BC₄²⁸⁺ as a twisted bow tie: a lower bound from the local energy, built term by term

An electron moves around these fixed nuclei, with positions (x, y, z) in bohr:
  1: charge 5 at (0, 0, 0)
  2: charge 6 at (0.28, 0, 0.609)
  3: charge 6 at (−0.28, 0, 0.609)
  4: charge 6 at (0, 0.28, −0.609)
  5: charge 6 at (0, −0.28, −0.609)
E is the ground-state energy. In atomic units, without the constant repulsion between the nuclei, H = −∇²/2 + V, where V is the sum over the nuclei of −(charge)/(distance from the nucleus). Write Δ for ∇².
A variational calculation with many Gaussians gives E ≈ −50.67 (computed). The task is to prove a lower bound without a basis set.

Terms that are alike share a coefficient, and are written as sums:
  Σ is over all the nuclei
  Σ_A is over nucleus 1
  Σ_B is over nuclei 2, 3, 4 and 5
  Σ_K is over the pairs (2, 3) and (4, 5), 0.56 apart
  Σ_L is over the pairs (1, 2), (1, 3), (1, 4) and (1, 5), 0.67 apart
  Σ_T is over the triples (1, 2, 3) and (1, 4, 5)
Inside a sum, a, b and d are the electron's distances from the first, second and third nucleus. So |∇a| = 1 and Δa = 2/a, and c = ∇a·∇b is the cosine of the angle between the directions to the two nuclei. Also r² = x² + y² + z².

The local energy of φ = exp(−S) is
  W = Hφ/φ = V + ΔS/2 − |∇S|²/2.
For any state ψ, integration by parts gives ⟨ψ|H − W|ψ⟩ = ∫|∇ψ − ψ∇φ/φ|²/2 ≥ 0, so E ≥ inf W (Barta's inequality). Here S must be finite inside the region. It may have cusps, but no kink across a surface, which would add a delta function to W. W is concave in the coefficients of S, so optimizing them is a convex problem with one constraint for each configuration, and only a few constraints are active. Adding a multiple of f to S changes W at the rate Δf/2 − ∇S·∇f. It can raise the best bound by at most its coefficient times the sum of these rates, weighted by the active constraints' Lagrange multipliers. Limits are for ε → 0⁺. Where W diverges, the constraint is that its leading coefficient is not negative, and the rates are those of that coefficient. The rates use the printed coefficients. Multipliers and optimized values are only computed. The multipliers add up to 1, apart from those where W diverges, and negligible ones are left out. “Proved” means that W ≥ the bound was verified for all configurations by interval arithmetic on boxes, with 1/r as a coordinate far away, and with each pole bounded through its coefficient. Proved bounds are rounded down, and the gaps and their percentages come from the bounds and E as printed.

Start with S = α Σ_A(a) + β Σ_B(a), a product of orbitals on all the nuclei. W's poles at the nuclei must not be negative, so α ≥ 5 and β ≥ 6. But far away all the ∇a are parallel, so |∇S|² tends to at least 841, and the best bound is only −841/2. S needs each cusp only near its own nucleus.

Each new term comes from a scan of simple ones, with additive constants sized from the variational calculation. Every candidate in turn is added, with all the coefficients roughly optimized, and one is picked by how close its bound comes to the computed E, with a penalty for a long formula. The other candidates shown are sampled afterwards, favouring those that gain, but leaving out any that beat it or nearly tie. Pairs of the candidates shown are tried too, though some may be skipped. A pair is kept only if it looks clearly better than those tried that include the term picked and have no tiny coefficient. The search also tries dropping a term that it added earlier, or changing any additive constant in it. These tries are reported only when they are adopted.

Round 1. About 160 candidates are tried for a term γf, including these:
  f = √(0.2 + r²), Δf = 3/√(0.2 + r²) − r²/((0.2 + r²)√(0.2 + r²)).
  f = ln(1.5 Σ_A(exp(−5a)) + Σ_B(exp(−5a))).
  f = Σ_A(ln(0.3 + a)), Δf = Σ_A(2/(a(0.3 + a)) − 1/(0.3 + a)²).
  f = √(0.05 + r²), Δf = 3/√(0.05 + r²) − r²/((0.05 + r²)√(0.05 + r²)).
  f = Σ_L(a/(0.3 + b)), Δf = Σ_L(2/(a(0.3 + b)) − 2a/(b(0.3 + b)²) − 2c/(0.3 + b)² + 2a/(0.3 + b)³).
With all the coefficients optimized again:
  f | best γ | bound
  √(0.2 + r²) | −26 | −68.8
  ln(1.5 Σ_A(exp(−5a)) + Σ_B(exp(−5a))) | −1.2 | −53.1
  Σ_A(ln(0.3 + a)) | 11 | −71.9
  √(0.05 + r²) | −26 | −82.3
  Σ_L(a/(0.3 + b)) | −1.8 | −67.5
Keep ln(1.5 Σ_A(exp(−5a)) + Σ_B(exp(−5a))), so that S = α Σ_A(a) + β Σ_B(a) + γ ln(1.5 Σ_A(exp(−5a)) + Σ_B(exp(−5a))).
With γ = −1.24, β = 0.7 and α = −0.56, E ≥ −53.2 is proved, which leaves a gap of 2.5 to the computed E.
At the optimum, the active constraints are:
  (1) (0, 0, 0.39), 0.36 from nuclei 2 and 3: multiplier 0.7
  (2) (0.34, 0, 0.73), 0.14 from nucleus 2: multiplier 0.3
  (3) (ε, 0, 0), on nucleus 1: εW → α − 4.57γ − 5 (to three digits), multiplier 0.22

Round 2. About 150 candidates are tried for a term δf, including these:
  f = Σ_L((a − b)⁴), Δf = Σ_L(8(a − b)³/a − 8(a − b)³/b + 24(1 − c)(a − b)²).
  f = Σ_K(ln(a + b)), Δf = Σ_K(2/(a(a + b)) + 2/(b(a + b)) − 2(1 + c)/(a + b)²).
  f = Σ_L((a − b)²), Δf = Σ_L(12 − 4a/b − 4b/a − 4c).
  f = Σ_K((a − b)²), Δf = Σ_K(12 − 4a/b − 4b/a − 4c).
  f = ln(1.5 Σ_A(exp(−3a)) + Σ_B(exp(−3a))).
  f = Σ_L(ln(a² + b²)), Δf = Σ_L(12/(a² + b²) − 4a²/(a² + b²)² − 4b²/(a² + b²)² − 8abc/(a² + b²)²).
With all the coefficients optimized again:
  f | rates at (1), (2), (3) | weighted sum | best δ | bound
  Σ_L((a − b)⁴) | −3.0, −7.1, −4.8 | −5.3 | −0.23 | −52.12
  Σ_K(ln(a + b)) | 6.99, −13.3, 0 | 0.90 | 0.19 | −53.01
  Σ_L((a − b)²) | 2.4, −8.5, −5.4 | −2.1 | −0.28 | −52.86
  Σ_K((a − b)²) | 2.8, −2.2, 0 | 1.3 | 0.27 | −52.95
  ln(1.5 Σ_A(exp(−3a)) + Σ_B(exp(−3a))) | −3.3, 6.6, −2.2 | −0.81 | −1.7 | −51.90
  Σ_L(ln(a² + b²)) | 41, −57, 0 | 12 | 0.049 | −52.79
Keep ln(1.5 Σ_A(exp(−3a)) + Σ_B(exp(−3a))), so that S = α Σ_A(a) + β Σ_B(a) + γ ln(1.5 Σ_A(exp(−5a)) + Σ_B(exp(−5a))) + δ ln(1.5 Σ_A(exp(−3a)) + Σ_B(exp(−3a))).
With δ = −1.7, γ = −0.53, β = 0.4 and α = −1.1, E ≥ −51.94 is proved, which leaves a gap of 1.3.
At the optimum, the active constraints are:
  (1) (0.09, 0, −0.41), 0.36 from nuclei 4 and 5: multiplier 0.54
  (2) (0.399, 0, 0.592), 0.12 from nucleus 2: multiplier 0.46

Round 3. About 150 candidates are tried for a term ηf, including these:
  f = Σ_T(abd/(a + b + d)²).
  f = ln(Σ(1/(1 + a)²)), for which, with m for the sum, ∇m = Σ((−2/(1 + a)³)∇a), Δm = Σ(6/(1 + a)⁴ − 4/(a(1 + a)³)) and Δf = Δm/m − |∇m|²/m².
  f = Σ_L((a − b)²).
  f = Σ_A(1/(0.05 + a²)), Δf = Σ_A(8a²/(0.05 + a²)³ − 6/(0.05 + a²)²).
With all the coefficients optimized again:
  f | rates at (1), (2) | weighted sum | best η | bound
  Σ_T(abd/(a + b + d)²) | 0.082, −0.39 | −0.14 | −1.5 | −51.79
  ln(Σ(1/(1 + a)²)) | −1.4, 2.4 | 0.35 | 1.4 | −51.55
  Σ_L((a − b)²) | 3.1, 1.1 | 2.2 | 0.17 | −51.67
  Σ_A(1/(0.05 + a²)) | 4.0, 21 | 12 | 0.0057 | −51.86
Keep ln(Σ(1/(1 + a)²)), so that S = α Σ_A(a) + β Σ_B(a) + γ ln(1.5 Σ_A(exp(−5a)) + Σ_B(exp(−5a))) + δ ln(1.5 Σ_A(exp(−3a)) + Σ_B(exp(−3a))) + η ln(Σ(1/(1 + a)²)).
With η = 1.4, δ = −2.4, γ = −0.42, β = 0.45 and α = −0.95, E ≥ −51.57 is proved, which leaves a gap of 0.90.
At the optimum, the active constraints are:
  (1) (0.09, 0, −0.41), 0.36 from nuclei 4 and 5: multiplier 0.55
  (2) (0, 0.391, −0.583), 0.11 from nucleus 4: multiplier 0.43
  (3) (0.1/ε, 0.2/ε, −1/ε), far away: multiplier 0.02
  (4) (ε, 0, 0), on nucleus 1: εW → α − 4.57γ − 2.21δ − 0.822η − 5 (to three digits), multiplier 0.014

Round 4. About 140 candidates are tried for a term ζf, including these:
  f = Σ_L(ln(0.02 + (a − b)²)), Δf = Σ_L(4(a − b)/(a(0.02 + (a − b)²)) − 4(a − b)/(b(0.02 + (a − b)²)) + 4(1 − c)/(0.02 + (a − b)²) + 8(a − b)²(c − 1)/(0.02 + (a − b)²)²).
  f = Σ_L(ln(0.2 + (a − b)²)), Δf = Σ_L(4(a − b)/(a(0.2 + (a − b)²)) − 4(a − b)/(b(0.2 + (a − b)²)) + 4(1 − c)/(0.2 + (a − b)²) + 8(a − b)²(c − 1)/(0.2 + (a − b)²)²).
  f = Σ_K(1/(0.2 + ab)), Δf = Σ_K(−2a/(b(0.2 + ab)²) − 2b/(a(0.2 + ab)²) − 2c/(0.2 + ab)² + 2a²/(0.2 + ab)³ + 2b²/(0.2 + ab)³ + 4abc/(0.2 + ab)³).
  f = Σ_K(1/(0.05 + ab)), Δf = Σ_K(−2a/(b(0.05 + ab)²) − 2b/(a(0.05 + ab)²) − 2c/(0.05 + ab)² + 2a²/(0.05 + ab)³ + 2b²/(0.05 + ab)³ + 4abc/(0.05 + ab)³).
One more from the sample is left out, because its weighted sum of rates is unreliable.
With all the coefficients optimized again:
  f | rates at (1), (2), (3), (4) | weighted sum | best ζ | bound
  Σ_L(ln(0.02 + (a − b)²)) | 150, 44, 0, −11 | 100 | 0.0027 | −51.46
  Σ_L(ln(0.2 + (a − b)²)) | 23, 2.2, 0, −8.3 | 13 | 0.032 | −51.35
  Σ_K(1/(0.2 + ab)) | −7.5, 13, 0, 0 | 1.5 | 0.016 | −51.52
  Σ_K(1/(0.05 + ab)) | −9.7, 220, 0, 0 | 89 | 0.00046 | −51.51
Keep Σ_L(ln(0.2 + (a − b)²)), so that S = α Σ_A(a) + β Σ_B(a) + γ ln(1.5 Σ_A(exp(−5a)) + Σ_B(exp(−5a))) + δ ln(1.5 Σ_A(exp(−3a)) + Σ_B(exp(−3a))) + η ln(Σ(1/(1 + a)²)) + ζ Σ_L(ln(0.2 + (a − b)²)).
With ζ = 0.03, η = 1.4, δ = −2.2, γ = −0.52, β = 0.44 and α = −0.84, E ≥ −51.37 is proved, which leaves a gap of 0.70.
At the optimum, the active constraints are:
  (1) (0, 0.2, 0.03), 0.20 from nucleus 1: multiplier 0.52
  (2) (0.16, 0, −0.48), 0.35 from nuclei 4 and 5: multiplier 0.38
  (3) (0, 0.334, −0.661), 0.075 from nucleus 4: multiplier 0.09
  (4) (0.1/ε, 0.2/ε, −1/ε), far away: multiplier 0.01
  (5) (ε, 0, 0), on nucleus 1: εW → α − 4.57γ − 2.21δ − 0.822η − 8.26ζ − 5 (to three digits), multiplier 0.53

Round 5. About 140 candidates are tried for a term κf, including these:
  f = ln(0.03 Σ_A(exp(−3a)) + Σ_B(exp(−3a))).
  f = Σ_L(a/(a + b)), Δf = Σ_L(2/(a(a + b)) − 2(2 + c)/(a + b)² − 2a/(b(a + b)²) + 4a(1 + c)/(a + b)³).
  f = ln(10 Σ_A(exp(−8a)) + Σ_B(exp(−8a))).
  f = ln(0.03 Σ_A(exp(−8a)) + Σ_B(exp(−8a))).
With all the coefficients optimized again:
  f | rates at (1), (2), (3), (4), (5) | weighted sum | best κ | bound
  ln(0.03 Σ_A(exp(−3a)) + Σ_B(exp(−3a))) | 3.4, −0.71, −10, 30, −0.16 | 0.81 | 0.18 | −51.26
  Σ_L(a/(a + b)) | −4.7, −0.96, −6.6, 0, 6.0 | −0.22 | −0.058 | −51.35
  ln(10 Σ_A(exp(−8a)) + Σ_B(exp(−8a))) | 2.88, 13.9, −39.5, 81.0, −7.99 | −0.20 | no gain (meaning under about 1% of what is left to gain)
  ln(0.03 Σ_A(exp(−8a)) + Σ_B(exp(−8a))) | 24, 9.3, −44, 81, −4.9 | 10 | 0.017 | −51.20
Keep ln(0.03 Σ_A(exp(−8a)) + Σ_B(exp(−8a))), so that S = α Σ_A(a) + β Σ_B(a) + γ ln(1.5 Σ_A(exp(−5a)) + Σ_B(exp(−5a))) + δ ln(1.5 Σ_A(exp(−3a)) + Σ_B(exp(−3a))) + η ln(Σ(1/(1 + a)²)) + ζ Σ_L(ln(0.2 + (a − b)²)) + κ ln(0.03 Σ_A(exp(−8a)) + Σ_B(exp(−8a))).
With κ = 0.02, ζ = 0.05, η = 1.45, δ = −2.34, γ = −0.52, β = 0.376 and α = −0.844, E ≥ −51.22 is proved, which leaves a gap of 0.55.
At the optimum, the active constraints are:
  (1) (0.027, 0.155, 0.499), 0.32 from nucleus 2: multiplier 0.49
  (2) (0.144, 0.276, −0.608), 0.14 from nucleus 4: multiplier 0.48
  (3) (0, 0.18, 0.03), 0.18 from nucleus 1: multiplier 0.02
  (4) (0.1/ε, 0.2/ε, −1/ε), far away: multiplier 0.01
  (5) (ε, 0, 0), on nucleus 1: εW → α − 4.57γ − 2.21δ − 0.822η − 8.26ζ − 4.92κ − 5 (to three digits), multiplier 0.47

Round 6. About 120 candidates are tried for a term νf, including these:
  f = Σ_L((a − b)³), Δf = Σ_L(−6a²/b + 30a + 6b²/a − 30b − 12ac + 12bc).
  f = ln(0.03 Σ_A(exp(−5a)) + Σ_B(exp(−5a))).
  f = ln(5 Σ_A(exp(−5a)) + Σ_B(exp(−5a))).
  f = ln(Σ(a)), for which, with m for the sum, ∇m = Σ((1)∇a), Δm = Σ(2/a) and Δf = Δm/m − |∇m|²/m².
With all the coefficients optimized again:
  f | rates at (1), (2), (3), (4), (5) | weighted sum | best ν | bound
  Σ_L((a − b)³) | 3.5, 0.46, −7.6, 0, 5.4 | 4.3 | 0.037 | −51.12
  ln(0.03 Σ_A(exp(−5a)) + Σ_B(exp(−5a))) | 0.77, −1.8, 9.1, 51, −0.88 | −0.21 | no gain
  ln(5 Σ_A(exp(−5a)) + Σ_B(exp(−5a))) | 3.9, 3.3, −0.21, 51, −4.9 | 1.7 | 0.12 | −51.07
  ln(Σ(a)) | 0.88, −1.5, 0.13, 0, 0.37 | −0.11 | −0.14 | −51.20
Keep ln(5 Σ_A(exp(−5a)) + Σ_B(exp(−5a))), so that S = α Σ_A(a) + β Σ_B(a) + γ ln(1.5 Σ_A(exp(−5a)) + Σ_B(exp(−5a))) + δ ln(1.5 Σ_A(exp(−3a)) + Σ_B(exp(−3a))) + η ln(Σ(1/(1 + a)²)) + ζ Σ_L(ln(0.2 + (a − b)²)) + κ ln(0.03 Σ_A(exp(−8a)) + Σ_B(exp(−8a))) + ν ln(5 Σ_A(exp(−5a)) + Σ_B(exp(−5a))).
With ν = 0.12, κ = 0.04, ζ = 0.06, η = 1.4, δ = −2.38, γ = −0.65, β = 0.34 and α = −0.8, E ≥ −51.09 is proved, which leaves a gap of 0.42.

So far, S = −0.8 Σ_A(a) + 0.34 Σ_B(a) − 0.65 ln(1.5 Σ_A(exp(−5a)) + Σ_B(exp(−5a))) − 2.38 ln(1.5 Σ_A(exp(−3a)) + Σ_B(exp(−3a))) + 1.4 ln(Σ(1/(1 + a)²)) + 0.06 Σ_L(ln(0.2 + (a − b)²)) + 0.04 ln(0.03 Σ_A(exp(−8a)) + Σ_B(exp(−8a))) + 0.12 ln(5 Σ_A(exp(−5a)) + Σ_B(exp(−5a)))
gives E ≥ −51.09. The gap is 0.83% of the binding energy, −E.

The search went further. Those steps are left out, as each gained little or was not proved, but they did lead to a better bound. The best one proved is E ≥ −51.05, which leaves a gap of 0.38, and comes from
  S = −0.8 Σ_A(a) + 0.347 Σ_B(a) − 0.714 ln(1.5 Σ_A(exp(−5a)) + Σ_B(exp(−5a))) − 2.26 ln(1.5 Σ_A(exp(−3a)) + Σ_B(exp(−3a))) + 1.4 ln(Σ(1/(1 + a)²)) + 0.07 Σ_L(ln(0.2 + (a − b)²)) + 0.04 ln(0.03 Σ_A(exp(−8a)) + Σ_B(exp(−8a))) + 0.11 ln(5 Σ_A(exp(−5a)) + Σ_B(exp(−5a))) + 0.06 Σ_K((a − b)²).